Deep tunnelling of CD₃ in acetophenone

The CD₃ group of acetophenone (SMILES CC(=O)c1ccccc1), with the dihedral O–C–C–C near 0°, turns about its C–C bond. In cm⁻¹, on 2π-periodic functions,

H = −2.68 d²/dφ² + V, V = 585(1 − cos 3φ)/2 − 18(1 − cos 6φ)/2.

V was fitted to MP2/def2-TZVP energies along a relaxed scan, and F = 2.68 comes from the reduced moment of inertia; the rounded numbers define H.

The ground state, of energy E₀, has period 2π/3. The lowest level whose state gains a phase exp(2πi/3) over that angle lies higher by δ. Bound δ without subtracting two energies. All claims are about this model, not about experiment.

Bounds on E₀, δ and the integrals M and R are rounded outwards (lower ones down, upper ones up), but the tabulated q± and ψ± to the nearest. Ratios, percentages and bounds on δ come from the printed numbers.

Put θ = 3φ, let ψ be the ground state, and write M = ∫ψ² dθ and R = ∫ψ⁻² dθ over one period. Write the other state as fψ, with f(θ + 2π) = exp(2πi/3)f(θ). Then δ = min 24.12∫ψ²|f′|²/∫ψ²|f|². Over any period f changes by √3|f|, so by Cauchy–Schwarz 3|f|² ≤ R∫ψ²|f′|², and δ ≥ 72.36/(MR). Since 4·18 < 585, V rises all the way from θ = 0 to π, and ψ falls. Now try f = 1 + (exp(2πi/3) − 1)t, with t(θ) = R⁻¹∫₀^θ ψ⁻². It has |f|² = 1 − 3t(1 − t), and ψ²t ≤ θ/R up to π, so ∫ψ²|f|² ≥ M − 3π²/R and δ ≤ 72.36/(MR − 3π²).

A rough E₀ is enough. With c = cos θ, exp(2.2c) has local energy 157.7592 − 239.436c + 134.7408c² ≥ 51.3, which is Barta's lower bound. The state cos^8(θ/2) has ⟨c⟩ = 8/9 and energy 24.12·8²/60 + 585/18 − 18·17/(9·10) ≈ 25.73 + 32.50 − 3.40. So 51.3 ≤ E₀ ≤ 54.9.

Start at the barrier top with ψ = 1, ψ′ = 0, and follow ψ″ = qψ, q = (V − E₀)/24.12, into the well. By Sturm's comparison a larger q makes ψ larger. On 4 steps of 45°, use q₊ = (max V − 51.3)/24.12 or q₋ = (min V − 54.9)/24.12, with values of ψ± at each step's end:

θ | V | q₋ | q₊ | ψ₋ | ψ₊
180° to 135° | 585.0 to 490.3 | 18.05 | 22.13 | 14.1 | 20.1
135° to 90° | 490.3 to 274.5 | 9.104 | 18.20 | 181 | 603
90° to 45° | 274.5 to 76.7 | 0.9026 | 9.254 | 704 | 7890
45° to 0° | 76.7 to 0.0 | −2.276 | 1.052 | held | 31600

The first entries are cosh(4.249π/4) and cosh(4.704π/4). ψ₋ is held constant from the step on which it would turn down, since the true ψ keeps rising. Integrating exactly, M ≤ 2∫ψ₊² ≤ 6.45×10⁸ and R ≤ 2∫ψ₋⁻² ≤ 0.471, which already proves δ ≥ 2.38×10⁻⁷ cm⁻¹. The table refines the steps, and its starred rows use 54.653 ≤ E₀ ≤ 54.654, from 11 plane waves and a Schur complement.

steps | M | R | δ | upper/lower | time
4 | [1100000, 6.45×10⁸] | [0.425, 0.471] | [2.38×10⁻⁷, 0.000155] | 650 | 2 ms
20 | [2.05×10⁷, 7.90×10⁷] | [0.4259, 0.4301] | [2.12×10⁻⁶, 8.29×10⁻⁶] | 3.9 | 2 ms
100 | [3.37×10⁷, 4.92×10⁷] | [0.4264, 0.4285] | [3.43×10⁻⁶, 5.04×10⁻⁶] | 1.47 | 8 ms
500 | [3.71×10⁷, 4.47×10⁷] | [0.4266, 0.4283] | [3.77×10⁻⁶, 4.58×10⁻⁶] | 1.21 | 40 ms
2500 | [3.79×10⁷, 4.39×10⁷] | [0.4266, 0.4282] | [3.84×10⁻⁶, 4.48×10⁻⁶] | 1.17 | 200 ms
2500* | [3.826×10⁷, 3.864×10⁷] | [0.428047, 0.428067] | [4.374×10⁻⁶, 4.419×10⁻⁶] | 1.010 | 200 ms
20000* | [3.8427×10⁷, 3.8476×10⁷] | [0.4280554, 0.4280582] | [4.3934×10⁻⁶, 4.3991×10⁻⁶] | 1.0013 | 1.3 s

At 2500 steps the rough E₀ accounts for 94% of ln(upper/lower). In the end E₀ is known to 0.001 cm⁻¹ and δ to 5.7×10⁻⁹, or 0.13% of itself; subtraction would need both levels to 11 digits (uncertified, it gives 4.3963×10⁻⁶). Half a tunnelling period of the CD₃ group in acetophenone is about 3.8×10⁻⁶ s. Mathieu's deep-well formula 144.72·√(2/π)·s^(3/4)·exp(−4√s), with s = 585/24.12 ≈ 24.2537 and the term −18(1 − cos 6φ)/2 ignored, gives 3.51×10⁻⁶, or 0.799 times the lower bound.

Gaps and ratios use the printed bounds unless stated. Intermediate decimals and uncertified values are each rounded from full precision. The final bounds are the row with 20000 steps, and the worked staircase is the first row.